Certifying the spin gap of a seven-site cluster with 12 bonds in the Hubbard model

The seven sites have one orbital each, and the 12 bonds are 1–2–3–4–5–6, 1–4, 1–5, 1–6, 2–4, 2–5, 3–5 and 5–7. The Hamiltonian is H = −t Σ hᵢⱼ + Σ εᵢnᵢ + U Σ nᵢ↑nᵢ↓, where hᵢⱼ = Σσ (c†ᵢσ cⱼσ + h.c.) hops along a bond. Here t = −1 and U = 8, so energies are in units of |t|. The site energy εᵢ is −1 on sites 2 and 4, and 0 elsewhere.

For seven electrons in this finite lattice model, E(S) is the lowest energy with total spin S. Which spin lies lowest, and by how much?

Bounds are rounded outwards (lower ones down, upper ones up, after a tiny safety margin that can shift even round values). Gaps and percentages come from the rounded numbers.

The one-electron levels are −2.208, −2, −1.804, −0.602, 0.344, 0.674 and 3.596, so seven free electrons leave an open shell, with one in the orbital at −0.602. Site by site, the frontier orbital is (0.50, 0.22, −0.49, 0.22, −0.14, −0.59, 0.23) at −0.602.

S | multiplets | free electrons | E(S) ≤ (numerical eigenvector)
1/2 | 784 | −12.63 | −4.671
3/2 | 392 | −10.48 | −4.351
5/2 | 48 | −7.80 | −3.706
7/2 | 1 | −2.00 | −1.999

The trial states suggest Δ = E(3/2) − E(1/2) ≈ 0.320, but a positive lower bound on Δ needs a lower bound on E(3/2) above −4.671. We minimize ⟨H⟩ over moments for which ⟨A†B⟩ is a positive semidefinite matrix, and verify the dual solution in interval arithmetic. The sector enters as ⟨A†Z⟩ = 0 for Z = Σnᵢ − 7 and the total Sᶻ − S and S⁺, which annihilate a multiplet's top state. Moments are averaged over the symmetry (2↔4). Rung 0 draws A and B from 1, cᵢσ, nᵢ, nᵢ↑nᵢ↓, cᵢ↑cᵢ↓ and the spins Sᵢ, and each later rung adds a family, all together with adjoints, spin-rotated images and i ↔ j.

rung | added | moments | seconds | E(1/2) ≥ | E(3/2) ≥ | Δ ≥ | Δ ≤
0 | – | 223 and 223 | 0.08 | −11.198 | −10.078 | −5.407 | 6.847
1 | nᵢ↓cᵢ↑ on the 7 sites | 317 and 317 | 0.2 | −6.051 | −5.434 | −0.763 | 1.700
2 | Sᶻᵢcⱼ↑ + S⁻ᵢcⱼ↓ on the 12 bonds | 897 and 897 | 1.3 | −4.942 | −4.597 | 0.074 | 0.591
3 | Sᶻᵢcₖ↑ + S⁻ᵢcₖ↓ on the 9 pairs i, k two bonds apart | 1687 and 1687 | 5.0 | −4.825 | −4.500 | 0.171 | 0.474
4 | c†c and cc on all 21 pairs (the D, Q and G conditions) | 2382 and 2382 | 14 | −4.804 | −4.440 | 0.231 | 0.453
5 | Sᵢ×Sⱼ on the 12 bonds | 2656 and 2656 | 19 | −4.800 | −4.438 | 0.233 | 0.449
6 | nᵢcⱼ↑ on the 12 bonds | 3502 and 3502 | 37 | −4.785 | −4.430 | 0.241 | 0.434
7 | S⁺ᵢcⱼ↓ on the 12 bonds | 4191 and 4191 | 230 | −4.766 | −4.398 | 0.273 | 0.415

Rung 2 is the first to prove Δ > 0, and the last bracket is 44% as wide as the expected gap. For the other spins, rung 1 without the condition on S⁺ gives E(S) ≥ −4.173 for all S ≥ 5/2. So the ground state is a doublet, and these bounds put every other spin at least 0.273 higher. Here the sectors are small enough for verified Cholesky factorizations of H − E. With the numerical eigenvectors they give −4.6714 ≤ E(1/2) ≤ −4.6713 and −4.3513 ≤ E(3/2) ≤ −4.3512, so 0.3200 ≤ Δ ≤ 0.3202. The differences of each rung's two lower bounds, 0.617, 0.345, 0.325, 0.364, 0.362, 0.355 and 0.368 from rung 1 on, are only estimates. At rung 3, a rotation-invariant mixture with only ⟨S²⟩ ≥ 15/4 has 755 moments and gives E(3/2) ≥ −4.620, a loss of 0.120. Keeping Sᶻ = 3/2 but dropping the condition on S⁺ gives −4.505, a loss of 0.005.

Some uncertified moments at rung 7, beside the symmetry-averaged trial states', are:

moment | S = 1/2, optimum | S = 1/2, trial | S = 3/2, optimum | S = 3/2, trial
⟨Sᶻ₁⟩ | −0.084 | −0.138 | 0.089 | 0.041
⟨Sᶻ₂⟩ | 0.121 | 0.203 | 0.273 | 0.282
⟨Sᶻ₃⟩ | 0.033 | −0.118 | 0.313 | 0.354
⟨Sᶻ₅⟩ | −0.107 | −0.121 | −0.191 | −0.238
⟨Sᶻ₆⟩ | 0.189 | 0.269 | 0.358 | 0.396
⟨Sᶻ₇⟩ | 0.226 | 0.202 | 0.385 | 0.383
⟨h₁₂⟩ | −0.452 | −0.478 | −0.477 | −0.511
⟨h₁₅⟩ | −0.190 | −0.135 | −0.205 | −0.175
⟨h₁₆⟩ | −0.656 | −0.599 | −0.343 | −0.305
⟨h₂₃⟩ | −0.492 | −0.592 | −0.299 | −0.273
⟨h₂₄⟩ | −0.307 | 0.025 | −0.071 | 0.011
⟨h₂₅⟩ | −0.253 | −0.303 | −0.351 | −0.367
⟨h₃₅⟩ | −0.369 | −0.181 | −0.407 | −0.361
⟨h₅₆⟩ | −0.507 | −0.427 | −0.532 | −0.496
electrons per orbital at −2.000 | 1.175 | 1.000 | 1.043 | 1.000
electrons per orbital at −1.804 | 1.443 | 1.370 | 1.406 | 1.385
electrons per orbital at −0.602 | 1.163 | 1.245 | 1.030 | 1.027
electrons per orbital at 0.344 | 0.730 | 0.720 | 0.820 | 0.805
electrons per orbital at 0.674 | 0.655 | 0.721 | 0.883 | 0.936

For other values of U the first rungs give these lower bounds on Δ.

U | E(1/2) ≤ | E(3/2) ≤ | difference | rung 1 | rung 2 | rung 3 | rung 4
−8 | −32.555 | −24.967 | 7.588 | 6.987 | 7.187 | 7.299 | 7.549
−2 | −16.901 | −13.748 | 3.153 | 2.922 | 3.010 | 3.066 | 3.148
1 | −10.766 | −9.031 | 1.735 | 1.581 | 1.679 | 1.703 | 1.732
2 | −9.144 | −7.774 | 1.370 | 0.903 | 1.123 | 1.194 | 1.330
4 | −6.755 | −5.968 | 0.787 | −0.160 | 0.364 | 0.465 | 0.637
16 | −3.440 | −3.269 | 0.171 | −0.618 | 0.078 | 0.136 | 0.146